Which importance score picks the best cubic operators

Example 1: the anion CH₄ClSi⁻ (SMILES C[SiH-]Cl), in 6-31G

The anion CH₄ClSi⁻ (SMILES C[SiH-]Cl). Its nuclei are fixed at these points, in Å:
C −0.025 0.766 −1.703
Si 0.123 −0.784 −0.582
Cl −0.008 0.256 1.459
H4 −0.167 0.443 −2.74
H5 0.889 1.363 −1.68
H6 −0.853 1.433 −1.447
H7 −1.316 −1.205 −0.564
We keep 20 electrons in 32 localized RHF/6-31G orbitals, and freeze 22 core electrons. Filled in Hartree–Fock: 1 = σ(C–Si), 2 = σ(C–H4), 3 = σ(C–H5), 4 = σ(C–H6), 5 = sp(Si), 6 = σ(Si–Cl), 7 = σ(Si–H7), 8 = s(Cl), 9 = p(Cl), 10 = p′(Cl). Empty: 11 = σ*(C–Si), 12 = σ*(C–H4), 13 = σ*(C–H5), 14 = σ*(C–H6), 15 = σ*(Si–Cl), 16 = σ*(Si–H7). Outer (empty, and beyond the valence shells): 17–20 = s, px, py, pz on C; 21–24 = s, px, py, pz on Si; 25–28 = s, px, py, pz on Cl; 29 = s on H4; 30 = s on H5; 31 = s on H6; 32 = s on H7.

H is the Hamiltonian in these orbitals, defined by its integrals rounded to doubles, and E₀ is its lowest singlet energy, in this finite basis and not the continuum. Energies are in millihartree, measured from the Hartree–Fock energy, rounded to −788.57423 hartree. Hartree–Fock means the solution that our iterations reach, which need not be the lowest. Bounds are proved, rounding errors included, and other numbers are only computed. The bounds are rounded outwards, and the windows between them come from the printed numbers. A solve can stop short of its optimum, usually by under 0.1 millihartree, so two solves of the same program can differ slightly.

A lower bound L comes from a semidefinite program that writes H − L as a sum of squares, plus terms that vanish at this electron number and spin. The P, Q and G conditions supply the squares O†O in which O is a sum of terms a_p a_q (P), of terms a†_p a†_q (Q), or of terms a†_p a_q and a constant (G). The T2′ condition supplies (C + u)†(C + u) + (C + v)(C + v)†, whose three-body parts cancel. Here C is a sum of cubic terms a†_p a_q a_r, and u and v are sums of single annihilators. We use the doublet part of T2′, in which C has spin ½ and is a sum of terms E_pq a_r, where E_pq = a†_p↑ a_q↑ + a†_p↓ a_q↓. The dual program minimizes the energy over one- and two-electron density matrices that give the vanishing terms a zero mean and no allowed square a negative one. No real state need have these relaxed density matrices. A square's mean is a quadratic form in its coefficients, so each condition says that this form's matrix has no negative eigenvalue. To write it, we normal-order the terms with respect to Hartree–Fock, and count distinct products of spin-orbital operators as orthonormal.

An upper bound comes from a trial state, for which we try two or more choices of orbitals and starting point, suggested by a rough solve with T2′, and keep the most promising. Apart from the bound, we compute the state's second-order perturbation correction, from a random sample of its terms if there are too many to sum.

A selected-CI trial state of about 1.9 million determinants in localized orbitals gives E₀ ≤ −217.2, and second-order perturbation theory would lower its energy by 2.7. P, Q and G give E₀ ≥ −292.2, so the window between the bounds is 75.0 wide.

The whole T2′ matrix has rows for 32³ = 32768 index triples pqr. It gives E₀ ≥ −222.0, a window of 4.8. We now start from no triples, and add them in batches. In each round every score below proposes the remaining triples that it ranks highest, we solve with each proposal, and we keep the one that gains most. The batches' sizes are drawn at random, first as 2% to 4% of all triples and then as 45% to 90% of those that we have, and rounded to one figure. We stop once we have 97% of the whole matrix's gain, or when the next batch, before rounding, would take us past 70% of its triples. The triples pqr and prq go together, with the larger of their scores. We work out the scores with energies in hartree, and add 10⁻⁷ d_p d_q d_r to break ties. Here d_p is how far the trial state's occupation of p lies from Hartree–Fock's, and Γ_ps,qr = Σ_στ ⟨a†_pσ a†_sτ a_rτ a_qσ⟩ is the two-electron density matrix.
- product: d_p d_q d_r.
- occupied indices: how many of p, q and r are occupied in Hartree–Fock.
- amplitudes: the sum over s of the squared first-order amplitude (pq|sr)/(|f_p − f_q| + |f_s − f_r|), with f the diagonal of the spin-averaged Fock matrix, when q and r are occupied and p and s empty or the reverse.
- discrepancy: the sum over s of the squared difference between the present relaxed Γ_ps,qr and the trial state's.
- eigenvectors: the squared coefficient of the triple in the ten lowest eigenvectors of the whole T2′ matrix at the present relaxed density matrices, each weighted by the size of its eigenvalue, and averaged over pqr and prq.
- weighted eigenvectors: the triple's diagonal element in the whole T2′ matrix at the present relaxed density matrices, times its squared coefficient in the ten lowest eigenvectors, each weighted by the size of its eigenvalue, and averaged over pqr and prq.

In order of the orbitals, d = 0.033, 0.030, 0.029, 0.029, 0.048, 0.022, 0.028, 0.011, 0.014, 0.013, 0.033, 0.023, 0.023, 0.023, 0.036, 0.029, 0.002, 0.005, 0.005, 0.005, 0.006, 0.007, 0.006, 0.003, 0.008, 0.012, 0.010, 0.008, 0.003, 0.003, 0.003, 0.004.

Before trying a change, we find the lowest and the fifth-lowest eigenvalue of the enlarged T2′ matrix at the present relaxed density matrices, in thousandths. A negative eigenvalue is a violation, and any above −0.05 is shown as 0. For each proposal we also give its two highest triples, and its commonest patterns. A pattern such as e†ff says that p is an empty valence orbital and q and r are filled, and o is outer.

Round 1, with a batch of at most 1000 triples.
score | highest triples | patterns | lowest eigenvalue | fifth
product | (5,5,5) (5,15,5) | f†fe 29%, f†ff 21%, e†fe 19% | −14.1 | −10.1
occupied indices | (5,5,5) (1,5,5) | f†ff 100% | −4.3 | −1.5
amplitudes | (16,7,7) (14,4,4) | f†eo 29%, o†ff 21%, f†oo 18% | −16.8 | −10.1
discrepancy | (10,10,5) (7,7,5) | e†ff 28%, f†ff 20%, f†fe 18% | −19.3 | −12.9
eigenvectors | (5,5,5) (7,7,7) | f†ff 28%, f†fe 23%, e†fe 22% | −18.9 | −14.7
weighted eigenvectors | (7,16,16) (16,7,7) | f†eo 24%, f†ee 21%, e†ff 19% | −26.6 | −16.4
Gains (here and below, from the unrounded bounds), largest first: weighted eigenvectors 19.9, amplitudes 16.9, discrepancy 10.0, eigenvectors 8.9, product 2.9, occupied indices 0.19.
The best proposal makes 1000 triples and gives E₀ ≥ −272.3, a window of 55.1.

Round 2, with a batch of at most 800 triples.
score | highest triples | patterns | lowest eigenvalue | fifth
product | (2,5,5) (4,5,5) | f†fe 37%, e†fe 25%, f†ff 21% | −5.2 | −3.9
occupied indices | (2,5,5) (4,5,5) | f†ff 100% | −6.5 | −4.3
amplitudes | (32,7,7) (29,2,2) | f†eo 35%, o†ff 31%, f†oo 20% | −5.4 | −4.0
discrepancy | (5,9,5) (10,10,5) | f†fe 31%, e†ff 20%, o†ff 15% | −6.0 | −5.0
eigenvectors | (9,9,1) (9,9,7) | f†ff 33%, f†fe 26%, e†fe 16% | −8.3 | −6.0
weighted eigenvectors | (9,25,25) (10,27,26) | f†eo 44%, f†oo 17%, o†ff 11% | −9.0 | −7.4
Gains, largest first: amplitudes 15.5, weighted eigenvectors 11.7, discrepancy 6.6, eigenvectors 6.6, product 3.9, occupied indices 1.9.
The best proposal makes 1799 triples and gives E₀ ≥ −256.8, a window of 39.6.

Round 3, with a batch of at most 800 triples.
score | highest triples | patterns | lowest eigenvalue | fifth
product | (2,5,5) (4,5,5) | f†fe 37%, e†fe 26%, f†ff 23% | −4.8 | −3.9
occupied indices | (2,5,5) (4,5,5) | f†ff 100% | −6.0 | −4.0
amplitudes | (1,21,19) (5,29,15) | f†eo 34%, o†ff 30%, f†oo 22% | −2.4 | −1.8
discrepancy | (5,9,5) (8,8,5) | f†fe 30%, e†ff 19%, o†ff 16% | −5.8 | −4.0
eigenvectors | (10,10,5) (9,9,7) | f†ff 35%, f†fe 28%, e†fe 14% | −7.7 | −6.2
weighted eigenvectors | (10,10,5) (9,9,7) | f†eo 22%, f†ff 17%, f†oo 16% | −7.7 | −5.9
Gains, largest first: eigenvectors 7.9, weighted eigenvectors 7.2, discrepancy 6.9, amplitudes 5.2, product 4.9, occupied indices 2.8.
The best proposal makes 2599 triples and gives E₀ ≥ −248.9, a window of 31.7.

Round 4, with a batch of at most 2000 triples.
score | highest triples | patterns | lowest eigenvalue | fifth
product | (2,5,5) (4,5,5) | f†fe 29%, e†fe 21%, f†ff 16% | −3.4 | −2.5
occupied indices | (2,5,5) (4,5,5) | f†fe 39%, f†ff 31%, f†fo 13% | −2.5 | −1.8
amplitudes | (1,21,19) (5,29,15) | f†eo 32%, f†oo 29%, o†ff 27% | −3.2 | −2.5
discrepancy | (6,9,6) (6,10,6) | o†ff 30%, f†eo 15%, f†fo 14% | −3.8 | −2.4
eigenvectors | (8,8,2) (3,12,2) | o†fo 15%, e†fo 12%, f†ff 11% | −4.5 | −3.6
weighted eigenvectors | (8,8,2) (5,19,16) | f†eo 25%, f†oo 22%, o†ff 13% | −5.0 | −3.8
Gains, largest first: weighted eigenvectors 10.5, eigenvectors 10.4, amplitudes 8.2, discrepancy 8.0, product 5.3, occupied indices 4.5.
The best proposal makes 4599 triples and gives E₀ ≥ −238.4, a window of 21.2.

Round 5, with a batch of at most 3000 triples.
score | highest triples | patterns | lowest eigenvalue | fifth
product | (5,12,5) (12,5,5) | f†fe 22%, e†fe 15%, f†ff 13% | −1.5 | −1.2
occupied indices | (5,2,2) (5,7,2) | f†fo 39%, f†fe 26%, f†ff 18% | −1.3 | −1.0
amplitudes | (9,26,23) (11,7,4) | f†oo 40%, o†ff 28%, f†eo 24% | −1.2 | −0.9
discrepancy | (6,9,6) (6,10,6) | o†ff 26%, f†oo 21%, f†fo 20% | −1.4 | −1.1
eigenvectors | (28,28,8) (21,23,5) | o†fo 23%, e†fo 15%, o†eo 11% | −3.0 | −2.5
weighted eigenvectors | (27,15,15) (16,16,10) | f†oo 14%, f†fo 10% | −2.9 | −2.5
Gains, largest first: eigenvectors 8.7, weighted eigenvectors 8.4, discrepancy 4.3, amplitudes 3.5, occupied indices 3.1, product 2.7.
The best proposal makes 7598 triples and gives E₀ ≥ −229.6, a window of 12.4.

Round 6, with a batch of at most 7000 triples.
score | highest triples | patterns | lowest eigenvalue | fifth
product | (5,12,5) (12,5,5) | f†fo 22%, o†fe 14%, e†fo 11% | −1.7 | −1.2
occupied indices | (5,2,2) (5,7,2) | f†fo 41%, o†ff 14% | −1.8 | −1.1
amplitudes | (9,26,23) (11,7,4) | f†oo 27%, o†ff 14%, f†eo 13% | −1.5 | −1.2
discrepancy | (25,7,4) (30,5,4) | f†oo 27%, f†fo 19%, o†ff 14% | −1.7 | −1.3
eigenvectors | (29,29,20) (28,28,17) | o†fo 26%, o†eo 15%, e†fo 11% | −1.6 | −1.3
weighted eigenvectors | (16,11,11) (31,15,15) | f†oo 20%, f†fo 14%, f†eo 10% | −2.1 | −1.7
Gains, largest first: weighted eigenvectors 5.6, discrepancy 5.1, occupied indices 4.4, product 4.2, amplitudes 4.2, eigenvectors 3.9.
The best proposal makes 14597 triples and gives E₀ ≥ −224.0, a window of 6.8.

So 45% of the triples gain 68.2 of the possible 70.2, or 97%.

Example 2: dimethylsilane with its Si–C3 bond stretched to 2.95 Å, in STO-3G

The definitions and methods carry over from above, with every symbol now referring to this example.

Dimethylsilane (C₂H₈Si, SMILES C[SiH2]C, with its heavy atoms numbered from the left), with its Si–C3 bond stretched from 1.90 to 2.95 Å. Its nuclei are fixed at these points, in Å:
C1 −0.524 −1.736 0
Si 0.709 −0.292 0
C3 −0.773 2.259 0
H4 −0.008 −2.692 0
H5 −1.166 −1.711 −0.876
H6 −1.166 −1.711 0.876
H7 1.557 −0.369 1.197
H8 1.557 −0.369 −1.197
H9 −1.409 2.349 0.876
H10 −1.409 2.349 −0.876
H11 −0.094 3.106 0
We keep 20 electrons in 20 localized RHF/STO-3G orbitals, and freeze 14 core electrons. Filled in Hartree–Fock: 1 = σ(C1–Si), 2 = σ(C1–H4), 3 = σ(C1–H5), 4 = σ(C1–H6), 5 = σ(Si–C3), 6 = σ(Si–H7), 7 = σ(Si–H8), 8 = σ(C3–H9), 9 = σ(C3–H10), 10 = σ(C3–H11). Empty: 11 = σ*(C1–Si), 12 = σ*(C1–H4), 13 = σ*(C1–H5), 14 = σ*(C1–H6), 15 = σ*(Si–C3), 16 = σ*(Si–H7), 17 = σ*(Si–H8), 18 = σ*(C3–H9), 19 = σ*(C3–H10), 20 = σ*(C3–H11).

Energies are in millihartree, measured from the Hartree–Fock energy, rounded to −364.88901 hartree.

A selected-CI trial state of about 2 million determinants in localized orbitals gives E₀ ≤ −264.4, and second-order perturbation theory would lower its energy by 0.14. P, Q and G give E₀ ≥ −336.4, so the window between the bounds is 72.0 wide.

The whole T2′ matrix has rows for 20³ = 8000 index triples pqr. It gives E₀ ≥ −266.1, a window of 1.7. We now start from no triples, and add them in batches.
- median change: the median of d_p, d_q and d_r.
- exchange: the exchange integral (pq|qp) times d_r.
- integrals: the sum of (pq|sr)² over s ≠ r.
- relaxed Γ: the sum of Γ_ps,qr² over s in the present relaxed density matrices, for p and s different from q and r.
- trial Γ: the sum of Γ_ps,qr² over s in the trial state, for p and s different from q and r.

In order of the orbitals, d = 0.030, 0.023, 0.022, 0.022, 0.321, 0.027, 0.027, 0.025, 0.025, 0.025, 0.028, 0.024, 0.023, 0.023, 0.306, 0.038, 0.038, 0.023, 0.023, 0.023.

A pattern such as e†ff says that p is an empty valence orbital and q and r are filled.

Round 1, with a batch of at most 300 triples.
score | highest triples | patterns | lowest eigenvalue | fifth
median change | (5,5,5) (5,15,5) | e†fe 26%, f†fe 25%, e†ee 14% | −9.9 | −5.4
product | (5,5,5) (5,15,5) | e†fe 27%, f†fe 25%, f†ee 13% | −11.6 | −6.0
exchange | (10,10,5) (9,9,5) | f†fe 29%, e†ee 22%, e†fe 19% | −5.7 | −2.9
integrals | (5,15,5) (15,5,5) | f†fe 29%, e†fe 23%, f†ff 21% | −13.7 | −7.6
relaxed Γ | (15,5,5) (5,15,15) | e†ff 45%, f†ee 44% | −19.6 | −10.4
trial Γ | (15,5,5) (5,15,15) | f†ee 48%, e†ff 36% | −14.1 | −7.0
discrepancy | (15,3,2) (15,4,2) | e†ff 47%, f†ee 32%, f†ff 11% | −15.1 | −8.5
Gains (here and below, from the unrounded bounds), largest first: relaxed Γ 14.3, integrals 10.1, discrepancy 9.6, trial Γ 8.8, exchange 1.1, product 0.91, median change 0.77.
The best proposal makes 299 triples and gives E₀ ≥ −322.1, a window of 57.7.

Round 2, with a batch of at most 100 triples.
score | highest triples | patterns | lowest eigenvalue | fifth
median change | (5,5,5) (5,15,5) | f†fe 36%, f†ff 28%, e†fe 18% | −10.5 | −5.6
product | (5,5,5) (5,15,5) | f†fe 34%, e†fe 28%, f†ff 22% | −10.4 | −5.8
exchange | (10,10,5) (9,9,5) | f†fe 26%, e†fe 24%, f†ff 19% | −9.7 | −3.9
integrals | (5,15,5) (15,15,5) | e†fe 36%, f†fe 32%, e†ee 20% | −7.6 | −4.0
relaxed Γ | (16,4,3) (17,4,3) | e†ff 52%, f†ee 48% | −6.7 | −3.9
trial Γ | (19,9,8) (18,9,8) | f†ee 47%, e†ff 39% | −7.3 | −4.2
discrepancy | (16,4,3) (17,4,3) | f†ff 53%, f†fe 24%, e†ff 13% | −7.0 | −3.0
Gains, largest first: integrals 10.7, relaxed Γ 8.8, trial Γ 8.5, exchange 3.7, product 3.6, median change 3.5, discrepancy 2.9.
The best proposal makes 399 triples and gives E₀ ≥ −311.4, a window of 47.0.

Round 3, with a batch of at most 200 triples.
score | highest triples | patterns | lowest eigenvalue | fifth
median change | (5,5,5) (5,17,5) | e†fe 30%, f†fe 26%, e†ee 18% | −12.1 | −6.7
product | (5,5,5) (15,15,15) | f†fe 27%, e†fe 27%, e†ee 20% | −11.8 | −7.1
exchange | (3,5,3) (4,5,4) | f†fe 30%, e†ee 24%, f†ff 22% | −15.5 | −7.1
integrals | (12,14,12) (12,13,12) | f†ff 28%, f†fe 28%, e†fe 22% | −10.7 | −7.6
relaxed Γ | (17,4,3) (16,4,3) | f†ee 54%, e†ff 41% | −8.5 | −5.0
trial Γ | (19,9,8) (18,9,8) | f†ee 41%, e†ff 37%, e†fe 12% | −5.2 | −3.7
discrepancy | (17,4,3) (16,4,3) | f†ff 28%, e†ff 23%, f†ee 18% | −12.4 | −6.9
Gains, largest first: relaxed Γ 13.7, trial Γ 12.4, integrals 8.8, discrepancy 8.4, exchange 6.1, product 5.7, median change 5.5.
The best proposal makes 599 triples and gives E₀ ≥ −297.7, a window of 33.3.

Round 4, with a batch of at most 500 triples.
score | highest triples | patterns | lowest eigenvalue | fifth
median change | (5,5,5) (5,17,5) | e†fe 35%, e†ee 24%, f†fe 22% | −18.0 | −13.3
product | (5,5,5) (15,15,15) | e†fe 32%, f†fe 24%, e†ee 21% | −18.4 | −13.2
exchange | (3,5,3) (4,5,4) | f†ff 28%, f†fe 26%, e†ee 23% | −16.5 | −12.7
integrals | (12,14,12) (12,13,12) | f†fe 28%, e†fe 25%, e†ee 23% | −17.3 | −13.5
relaxed Γ | (12,3,3) (12,4,4) | f†ee 41%, e†ff 37% | −12.2 | −8.7
trial Γ | (8,20,20) (9,20,20) | f†ee 29%, e†ff 26%, e†fe 22% | −12.2 | −6.2
discrepancy | (3,15,3) (4,15,4) | f†fe 23%, f†ee 22%, e†ff 22% | −18.2 | −11.8
Gains, largest first: integrals 17.7, discrepancy 14.6, relaxed Γ 12.9, trial Γ 12.3, exchange 11.8, median change 8.3, product 8.0.
The best proposal makes 1099 triples and gives E₀ ≥ −280.0, a window of 15.6.

Round 5, with a batch of at most 1000 triples.
score | highest triples | patterns | lowest eigenvalue | fifth
median change | (1,5,5) (6,5,5) | e†fe 32%, f†fe 25%, e†ee 18% | −11.2 | −8.1
product | (1,5,5) (1,15,5) | f†fe 28%, e†fe 25%, f†ff 16% | −11.6 | −7.2
exchange | (4,14,5) (14,5,4) | e†fe 28%, f†fe 27%, e†ee 13% | −12.1 | −8.7
integrals | (1,4,4) (15,11,11) | e†fe 36%, f†fe 29%, e†ee 16% | −12.8 | −9.2
relaxed Γ | (11,10,8) (17,10,8) | f†ee 38%, e†ff 36%, e†fe 10% | −8.8 | −5.2
trial Γ | (17,15,7) (3,15,13) | f†ee 29%, e†ff 27%, e†fe 21% | −9.6 | −5.6
discrepancy | (11,10,8) (10,17,11) | e†ff 33%, f†ee 32%, f†fe 10% | −13.6 | −8.4
Gains, largest first: integrals 9.1, trial Γ 8.8, relaxed Γ 7.8, exchange 7.2, discrepancy 6.8, product 5.3, median change 5.2.
The best proposal makes 2098 triples and gives E₀ ≥ −270.9, a window of 6.5.

Round 6, with a batch of at most 1000 triples.
score | highest triples | patterns | lowest eigenvalue | fifth
median change | (13,5,5) (14,5,5) | e†fe 27%, e†ee 21%, f†fe 21% | −3.0 | −2.3
product | (12,15,5) (13,5,5) | f†fe 26%, e†fe 24%, f†ff 18% | −3.6 | −2.4
exchange | (3,9,3) (4,9,4) | e†fe 30%, f†fe 24%, f†ee 15% | −3.9 | −2.9
integrals | (1,16,4) (1,17,3) | e†fe 26%, f†fe 24%, e†ee 16% | −4.3 | −3.2
relaxed Γ | (7,14,11) (6,13,11) | e†ff 46%, f†ee 43% | −1.9 | −1.3
trial Γ | (5,15,13) (5,15,14) | e†ff 33%, f†ee 30%, f†fe 18% | −2.2 | −1.5
discrepancy | (16,5,2) (17,5,2) | e†ff 46%, f†ee 40% | −3.8 | −3.0
Gains, largest first: trial Γ 3.9, relaxed Γ 3.7, discrepancy 3.5, integrals 3.1, exchange 2.7, median change 1.9, product 1.7.
The best proposal makes 3097 triples and gives E₀ ≥ −267.1, a window of 2.7.

So 39% of the triples gain 69.3 of the possible 70.3, or 99%.

Example 3: formyl chloride with its C–Cl bond stretched to 3.40 Å, in 6-31G

The definitions and methods carry over from above, with every symbol now referring to this example.

Formyl chloride (CHClO, SMILES O=CCl), with its C–Cl bond stretched from 1.74 to 3.40 Å. Its nuclei are fixed at these points, in Å:
O −0.077 −2.405 0
C 0.68 −1.5 0
Cl −0.308 1.754 0
H 1.774 −1.569 0
We keep 18 electrons in 26 localized RHF/6-31G orbitals, and freeze 14 core electrons. Filled in Hartree–Fock: 1 = sp(O), 2 = σ(O–C), 3 = π(O–C), 4 = πz(O–C), 5 = σ(C–Cl), 6 = σ(C–H), 7 = s(Cl), 8 = p(Cl), 9 = pz(Cl). Empty: 10 = πz*(O–C), 11 = σ*(O–C), 12 = σ*(O–C–Cl), 13 = σ*(C–H). Outer (empty, and beyond the valence shells): 14–17 = s, px, py, pz on O; 18–21 = s, px, py, pz on C; 22–25 = s, px, py, pz on Cl; 26 = s on H.

Energies are in millihartree, measured from the Hartree–Fock energy, rounded to −572.54752 hartree.

A selected-CI trial state of about 500,000 determinants in localized orbitals gives E₀ ≤ −339.3, and second-order perturbation theory would lower its energy by 4.3. P, Q and G give E₀ ≥ −432.1, so the window between the bounds is 92.8 wide.

The whole T2′ matrix has rows for 26³ = 17576 index triples pqr. It gives E₀ ≥ −355.5, a window of 16.2. We now start from no triples, and add them in batches.
- occupied annihilators: how many of q and r are occupied in Hartree–Fock.
- exchange: the exchange integral (pq|qp) times d_r.
- integrals: the sum of (pq|sr)² over s ≠ r.
- amplitudes: the sum over s of the squared first-order amplitude (pq|sr)/(|f_p − f_q| + |f_s − f_r|), with f the diagonal of the spin-averaged Fock matrix, when q and r are occupied and p and s empty or the reverse.
- relaxed Γ: the sum of Γ_ps,qr² over s in the present relaxed density matrices, for p and s different from q and r.
- trial Γ: the sum of Γ_ps,qr² over s in the trial state, for p and s different from q and r.
- eigenvectors: the squared coefficient of the triple in the ten lowest eigenvectors of the whole T2′ matrix at the present relaxed density matrices, each weighted by the size of its eigenvalue, and averaged over pqr and prq.

In order of the orbitals, d = 0.018, 0.022, 0.055, 0.081, 0.480, 0.034, 0.009, 0.012, 0.012, 0.077, 0.033, 0.428, 0.085, 0.007, 0.010, 0.009, 0.007, 0.008, 0.004, 0.007, 0.003, 0.008, 0.011, 0.011, 0.011, 0.003.

A pattern such as e†ff says that p is an empty valence orbital and q and r are filled, and o is outer.

Round 1, with a batch of at most 600 triples.
score | highest triples | patterns | lowest eigenvalue | fifth
occupied annihilators | (5,5,5) (12,5,5) | f†ff 44%, e†ff 32%, o†ff 24% | −4.2 | −0.1
exchange | (2,5,2) (1,5,1) | o†eo 18%, f†fe 17%, o†fo 17% | −18.6 | −4.4
integrals | (1,12,1) (1,10,1) | f†fo 15%, f†ff 13%, o†fo 12% | −10.9 | −6.0
amplitudes | (12,5,5) (5,12,12) | f†eo 28%, o†ff 28%, f†oo 17% | −9.8 | −5.1
relaxed Γ | (12,5,5) (5,12,12) | o†ff 20%, e†ff 18%, f†eo 16% | −22.3 | −7.5
trial Γ | (12,5,5) (5,12,12) | f†eo 23%, o†ff 21%, e†ff 15% | −15.9 | −5.6
eigenvectors | (3,12,5) (4,10,4) | f†fe 32%, f†ff 20%, e†fe 15% | −37.5 | −15.7
Gains (here and below, from the unrounded bounds), largest first: relaxed Γ 11.4, eigenvectors 10.4, trial Γ 8.4, integrals 7.3, amplitudes 6.1, exchange 3.0, occupied annihilators 0.35.
The best proposal makes 600 triples and gives E₀ ≥ −420.7, a window of 81.4.

Round 2, with a batch of at most 300 triples.
score | highest triples | patterns | lowest eigenvalue | fifth
occupied annihilators | (5,5,5) (4,5,5) | f†ff 57%, e†ff 23%, o†ff 20% | −7.8 | −3.0
exchange | (2,5,2) (1,5,1) | f†ff 23%, f†fe 22%, o†eo 17% | −11.8 | −7.9
integrals | (1,12,1) (1,10,1) | f†ff 21%, f†fo 17%, f†fe 13% | −11.4 | −7.0
amplitudes | (4,17,10) (4,17,12) | f†eo 41%, o†ff 31%, f†oo 15% | −3.6 | −1.9
relaxed Γ | (9,22,10) (4,17,10) | f†eo 34%, o†ff 30%, f†oo 14% | −4.4 | −2.7
trial Γ | (5,3,3) (3,5,5) | f†eo 31%, o†ff 24% | −5.1 | −2.4
eigenvectors | (4,10,4) (3,12,3) | f†fe 35%, f†ff 31%, e†fe 15% | −23.9 | −12.0
Gains, largest first: eigenvectors 13.1, integrals 12.7, relaxed Γ 8.1, exchange 6.8, amplitudes 6.0, trial Γ 5.6, occupied annihilators 3.3.
The best proposal makes 900 triples and gives E₀ ≥ −407.6, a window of 68.3.

Round 3, with a batch of at most 800 triples.
score | highest triples | patterns | lowest eigenvalue | fifth
occupied annihilators | (4,5,5) (10,5,5) | f†ff 45%, o†ff 34%, e†ff 21% | −2.9 | −2.1
exchange | (2,5,2) (1,12,1) | o†fo 20%, o†eo 18% | −7.6 | −3.8
integrals | (1,12,1) (1,10,1) | f†fo 20%, o†fo 20%, o†oo 15% | −6.2 | −3.6
amplitudes | (4,17,10) (4,17,12) | f†eo 35%, f†oo 27%, o†ff 26% | −5.8 | −3.2
relaxed Γ | (4,17,10) (9,22,10) | f†eo 24%, o†ff 24%, f†oo 16% | −8.4 | −5.1
trial Γ | (5,3,3) (2,14,11) | f†eo 24%, o†ff 17%, f†oo 14% | −6.6 | −4.2
eigenvectors | (7,7,3) (7,7,7) | f†ff 17%, f†fe 15%, o†fo 12% | −9.4 | −5.4
Gains, largest first: relaxed Γ 19.5, integrals 18.3, trial Γ 17.4, eigenvectors 13.8, exchange 13.3, amplitudes 11.7, occupied annihilators 4.3.
The best proposal makes 1700 triples and gives E₀ ≥ −388.2, a window of 48.9.

Round 4, with a batch of at most 1000 triples.
score | highest triples | patterns | lowest eigenvalue | fifth
occupied annihilators | (4,5,5) (10,5,5) | f†ff 49%, o†ff 34%, e†ff 16% | −2.9 | −1.8
exchange | (2,5,2) (1,12,1) | o†fo 22%, o†eo 17%, f†ff 11% | −6.3 | −3.5
integrals | (1,12,1) (1,10,1) | o†fo 21%, f†fo 17%, o†oo 14% | −5.4 | −3.6
amplitudes | (4,12,12) (4,21,10) | f†oo 37%, f†eo 32%, o†ff 20% | −1.9 | −0.8
relaxed Γ | (15,5,1) (14,5,1) | f†oo 18%, f†eo 15%, o†ff 13% | −4.3 | −3.0
trial Γ | (5,24,13) (9,25,13) | f†oo 16%, f†eo 15%, f†fo 13% | −2.8 | −2.3
eigenvectors | (7,7,3) (7,7,7) | o†fo 17%, f†ff 14%, f†fe 13% | −8.6 | −5.5
Gains, largest first: integrals 18.4, eigenvectors 15.5, exchange 10.8, relaxed Γ 9.9, trial Γ 8.2, occupied annihilators 3.2, amplitudes 2.7.
The best proposal makes 2699 triples and gives E₀ ≥ −369.8, a window of 30.5.

Round 5, with a batch of at most 2000 triples.
score | highest triples | patterns | lowest eigenvalue | fifth
occupied annihilators | (4,5,5) (10,5,5) | o†ff 37%, f†ff 28% | −4.0 | −2.9
exchange | (7,8,5) (8,7,5) | o†fo 16%, o†eo 12%, f†fo 12% | −4.6 | −3.2
integrals | (20,20,1) (12,24,5) | o†oo 16%, f†fo 14%, o†fo 13% | −3.8 | −2.2
amplitudes | (4,12,12) (4,21,10) | f†oo 40%, f†eo 26%, o†ff 24% | −2.0 | −0.7
relaxed Γ | (4,12,12) (12,8,7) | f†oo 21%, o†ff 17%, f†eo 15% | −4.6 | −2.9
trial Γ | (5,24,13) (9,25,13) | f†oo 16%, f†fo 14%, f†eo 12% | −3.5 | −2.2
eigenvectors | (7,12,5) (1,12,5) | o†fo 17%, f†fo 14%, f†ff 14% | −6.5 | −4.2
Gains, largest first: trial Γ 8.1, integrals 7.8, relaxed Γ 7.4, exchange 6.9, eigenvectors 6.2, occupied annihilators 5.4, amplitudes 3.4.
The best proposal makes 4699 triples and gives E₀ ≥ −361.6, a window of 22.3.

Round 6, with a batch of at most 3000 triples.
score | highest triples | patterns | lowest eigenvalue | fifth
occupied annihilators | (17,5,5) (2,5,4) | o†ff 20%, f†ff 17%, f†fo 16% | −3.5 | −2.7
exchange | (7,8,5) (8,7,5) | o†fo 21%, f†fo 15%, o†eo 15% | −3.6 | −2.7
integrals | (20,20,1) (4,21,10) | o†fo 22%, o†oo 22%, o†eo 15% | −2.9 | −2.0
amplitudes | (4,21,10) (13,8,8) | f†oo 33%, o†ff 20%, f†eo 13% | −2.4 | −1.6
relaxed Γ | (8,14,12) (14,8,7) | f†oo 20%, o†ff 15%, o†fe 11% | −3.7 | −2.5
trial Γ | (7,25,5) (14,12,6) | o†fo 18%, f†fo 12%, f†oo 10% | −2.5 | −1.6
eigenvectors | (2,5,3) (7,7,6) | o†fo 25%, o†oo 13%, o†eo 12% | −4.6 | −3.4
Gains, largest first: integrals 4.3, exchange 4.0, trial Γ 3.9, eigenvectors 3.9, occupied annihilators 3.2, relaxed Γ 3.1, amplitudes 2.1.
The best proposal makes 7698 triples and gives E₀ ≥ −357.3, a window of 18.0.

So 44% of the triples gain 74.8 of the possible 76.6, or 98%.